Proving Temple's hypothesis for ¹Σg⁺, ³Σu⁺ and ¹Σu⁺ in O₂¹⁴⁺ at R = 0.4 bohr

Two electrons move in the continuum around fixed nuclei: O(1) and O(2) are a distance R apart, where R = 0.4. In atomic units Ĥ = h₁ + h₂ + 1/r₁₂, with h = −∇²/2 − 8/r_O(1) − 8/r_O(2). Energies omit the nuclear repulsion, 64/0.4 = 160. The point group is D∞h, of whose rotations about the z axis only multiples of 45° are used to sort the states. In each of the sectors ¹Σg⁺ (totally symmetric), ³Σu⁺ (transforming like z) and ¹Σu⁺, the levels are E₀ ≤ E₁ ≤ …, with each multiplet counted once. How much repulsion must a bound on E₁ keep for Temple's inequality to bound E₀?

Bounds are rounded outwards (lower ones and ρ down, upper ones up). Gaps and widths come from the printed numbers, and the gaps are rounded up.

For a normalized ψ of K symmetrized correlated Gaussians, λ = ⟨Ĥ⟩ is an upper bound and r = (Ĥ − λ)ψ is the residual. If λ < ρ ≤ E₁, then (Ĥ − E₀)(Ĥ − ρ) ≥ 0, which gives Temple's E₀ ≥ λ − ‖r‖²/(ρ − λ). Even with half its kinetic energy, h is certified to stay above −90. So with T the electrons' kinetic energy and any s > 0, Ĥ + c ≥ (T + s)/2 for c = 180 + s/2. Dividing the product by Ĥ + c discounts the residual's short wavelengths, and gives the weighted bound E₀ ≥ λ − μ(ρ + c)/(ρ − λ) for a certified μ ≥ 2⟨r|(T + s)⁻¹|r⟩. Both norms are rounded up far enough to cover the rounding of λ.

The states of h below −11.3 are counted by the eigenvalues above 1 of its Birman–Schwinger kernel. Expanding that in 1300 Sturmians, with a bound on the rest, shows that eigenvalue number 14 is at most 0.947, so there are only 13: 3×σg + 2×σu + 2×πu + πg + δg. Gaussian orbitals |i⟩ approximate those, and 2×σg + πg + σu + πu more, marked °, allow for correlation. Bounds on their residuals prove h ≥ Σ eᵢ|i⟩⟨i| − 11.3(1 − P), where P projects on all 20. These are the main ones used below, with their radius about the centre of charge and their e:

orbital | √⟨r²⟩ | e
1σg | 0.253 | −56.531
1σu | 0.300 | −44.947
1πu | 0.459 | −24.244
2σg | 0.647 | −19.973
3σg | 0.57 | −16.837
2σu | 0.77 | −16.115
1πg | 0.68 | −14.728
5σg° | 0.49 | −5.790
3σu° | 0.59 | −4.034

Without repulsion a configuration has its bare energy, the sum of its e. A state with an electron outside P is only known to lie above −56.531 − 11.3 = −67.831, a ceiling on every bound from these orbitals. Bazley's projection restores part of the repulsion: by Cauchy–Schwarz, 1/r₁₂ is at least the operator that is (Q r₁₂ Q)⁻¹ on a set Q of configurations and 0 elsewhere, so that replacement lowers every level. A bound is set either by an eigenvalue of the matrix inside Q or by something left outside. Q starts from the lowest two configurations. Each later step adds the lowest one outside if that holds the bound down, and otherwise the one that gains most at that step. The first few give a certificate: with their bare energies D on a diagonal and a rounded matrix M ≥ Q r₁₂ Q, completing squares in D + M⁻¹ − x leaves as many negative ones as there are eigenvalues below x. That is done with the exact M⁻¹ and shown rounded, without terms under 0.0005, and rounding M and x can leave it a little below the table's row for the same configurations. The conclusions use each table's last row, and not these short certificates. Each table also shows how far below λ the two bounds on E₀ fall with that ρ, rounded up.

¹Σg⁺ has 5·6/2 (σg⊗σg) + 3·4/2 (σu⊗σu) + 3·4/2 (πu⊗πu) + 2·3/2 (πg⊗πg) + 1·2/2 (δg⊗δg) = 31 configurations. With K = 128 (7.0 s), λ = −109.0809279, ‖r‖² = 20.8, s = 50, c = 205 and μ = 1.61×10⁻⁵.

added to Q | its bare energy | ρ set by | ρ | ρ − λ | Temple gap | weighted gap
nothing |  | (1σu)² | −89.90 | 19.1809279 | 1.09 | 0.0000967
(1σg)² | −56.531 − 56.531 = −113.062 | (1σu)² | −89.90 | 19.1809279 | 1.09 | 0.0000967
(1σu)² | −44.947 − 44.947 = −89.894 | Q's matrix | −87.00 | 22.0809279 | 0.942 | 0.0000861
1σu 2σu | −44.947 − 16.115 = −61.062 | Q's matrix | −86.92 | 22.1609279 | 0.939 | 0.0000858
1σu 3σu° | −44.947 − 4.034 = −48.981 | Q's matrix | −86.79 | 22.2909279 | 0.934 | 0.0000854
1σg 5σg° | −56.531 − 5.790 = −62.321 | Q's matrix | −86.70 | 22.3809279 | 0.930 | 0.0000852
1σg 3σg | −56.531 − 16.837 = −73.368 | Q's matrix | −86.59 | 22.4909279 | 0.925 | 0.0000848
all 31 |  | Q's matrix | −86.42 | 22.6609279 | 0.918 | 0.0000843

Dropping the repulsion already gives ρ > λ. For the first three, with x = −86.927:

rows of M | rows of M⁻¹, to four decimals | diagonal of D + M⁻¹ − x
0.326  −0.098  −0.006 | 3.3369  0.8888  0.1214 | −22.7981
−0.098  0.379  −0.081 | 0.8888  2.9369  0.3209 | −0.0301
−0.006  −0.081  0.758 | 0.1214  0.3209  1.3545 | 27.2195

The quadratic form is about 27.220(v₃ + 0.004v₁ + 0.012v₂)² − 22.799(v₁ − 0.039v₂)² + 0.0007v₂². Outside Q nothing is below 1σg 2σg at −76.504, so E₁ ≥ −86.927, against the table's −86.92.

³Σu⁺ has 5·3 (σg⊗σu) + 3·2 (πu⊗πg) = 21 configurations. With K = 128 (8.1 s), λ = −99.0103324, ‖r‖² = 22.4, s = 50, c = 205 and μ = 1.36×10⁻⁵.

added to Q | its bare energy | ρ set by | ρ | ρ − λ | Temple gap | weighted gap
nothing |  | 1σg 2σu | −72.65 | 26.3603324 | 0.850 | 0.0000683
1σg 1σu | −56.531 − 44.947 = −101.478 | 1σg 2σu | −72.65 | 26.3603324 | 0.850 | 0.0000683
1σg 2σu | −56.531 − 16.115 = −72.646 | Q's matrix | −71.31 | 27.7003324 | 0.809 | 0.0000657
1σg 3σu° | −56.531 − 4.034 = −60.565 | Q's matrix | −71.20 | 27.8103324 | 0.806 | 0.0000655
1σu 2σg | −44.947 − 19.973 = −64.920 | Q's matrix | −71.18 | 27.8303324 | 0.805 | 0.0000654
1σu 5σg° | −44.947 − 5.790 = −50.737 | Q's matrix | −71.16 | 27.8503324 | 0.805 | 0.0000654
1σu 3σg | −44.947 − 16.837 = −61.784 | Q's matrix | −71.16 | 27.8503324 | 0.805 | 0.0000654
all 21 |  | Q's matrix | −71.14 | 27.8703324 | 0.804 | 0.0000654

Dropping the repulsion already gives ρ > λ. For the first three, with x = −71.198:

rows of M | rows of M⁻¹, to four decimals | diagonal of D + M⁻¹ − x
0.454  −0.057  −0.050 | 2.2649  0.2420  0.2892 | −28.0151
−0.057  0.757  −0.187 | 0.2420  1.4685  0.5232 | 0.0205
−0.050  −0.187  0.548 | 0.2892  0.5232  2.0297 | 12.6627

The quadratic form is about −28.015(v₁ − 0.009v₂ − 0.010v₃)² + 12.666(v₃ + 0.042v₂)² + 0.0007v₂². Outside Q nothing is below the ceiling at −67.831, so E₁ ≥ −71.198.

¹Σu⁺ has 5·3 (σg⊗σu) + 3·2 (πu⊗πg) = 21 configurations. With K = 128 (8.6 s), λ = −96.3161786, ‖r‖² = 22.9, s = 50, c = 205 and μ = 1.61×10⁻⁵.

added to Q | its bare energy | ρ set by | ρ | ρ − λ | Temple gap | weighted gap
nothing |  | 1σg 2σu | −72.65 | 23.6661786 | 0.968 | 0.0000901
1σg 1σu | −56.531 − 44.947 = −101.478 | 1σg 2σu | −72.65 | 23.6661786 | 0.968 | 0.0000901
1σg 2σu | −56.531 − 16.115 = −72.646 | Q's matrix | −71.29 | 25.0261786 | 0.916 | 0.0000861
1σg 3σu° | −56.531 − 4.034 = −60.565 | Q's matrix | −71.14 | 25.1761786 | 0.910 | 0.0000857
1σu 2σg | −44.947 − 19.973 = −64.920 | Q's matrix | −71.09 | 25.2261786 | 0.908 | 0.0000855
1σu 5σg° | −44.947 − 5.790 = −50.737 | Q's matrix | −71.07 | 25.2461786 | 0.908 | 0.0000855
1πu 1πg | −24.244 − 14.728 = −38.972 | Q's matrix | −71.06 | 25.2561786 | 0.907 | 0.0000854
all 21 |  | Q's matrix | −71.03 | 25.2861786 | 0.906 | 0.0000854

Dropping the repulsion already gives ρ > λ. For the first three, with x = −71.141:

rows of M | rows of M⁻¹, to four decimals | diagonal of D + M⁻¹ − x
0.257  −0.066  −0.054 | 4.1498  0.5167  0.5998 | −26.1872
−0.066  0.753  −0.192 | 0.5167  1.5250  0.5950 | 0.0200
−0.054  −0.192  0.539 | 0.5998  0.5950  2.1273 | 12.7033

The quadratic form is about −26.187(v₁ − 0.020v₂ − 0.023v₃)² + 12.717(v₃ + 0.048v₂)² + 0.0013v₂². Outside Q nothing is below the ceiling at −67.831, so E₁ ≥ −71.141, against the table's −71.14.

Below, E₀ is enclosed by λ and the smallest gap. Separate Ritz calculations bound E₁ from above. The width of E₀'s enclosure is given relative to the ionization energy (the ion's ground energy, from a separate trial function, less this level's upper bound: −56.528 + 109.080 = 52.552 for ¹Σg⁺, −56.528 + 99.010 = 42.482 for ³Σu⁺, −56.528 + 96.316 = 39.788 for ¹Σu⁺).

sector | leading configurations of E₀ → E₁ (uncertified) | E₀ | width | E₁ | E₁ − E₀
¹Σg⁺ | (1σg)² (over 99%) → (1σu)² (99%) | [−109.0810122, −109.0809279] | 0.00016% | [−86.42, −86.022] | [22.660, 23.060]
³Σu⁺ | 1σg 1σu (over 99%) → 1σg 2σu (over 99%) | [−99.0103978, −99.0103324] | 0.00015% | [−71.14, −71.082] | [27.870, 27.929]
¹Σu⁺ | 1σg 1σu (over 99%) → 1σg 2σu (99%) | [−96.3162640, −96.3161786] | 0.00021% | [−71.03, −70.900] | [25.286, 25.417]

The second Ritz value of ψ's Gaussians, −86.015 in ¹Σg⁺, −70.523 in ³Σu⁺ and −70.430 in ¹Σu⁺, is above E₁ and would be a false ρ. The lowest triplet is ³Σu⁺, as the same methods give ³Πu ≥ −78.576, ³Σg⁺ ≥ −74.788, ³Πg ≥ −69.633 and at least −68.157 in every other sector.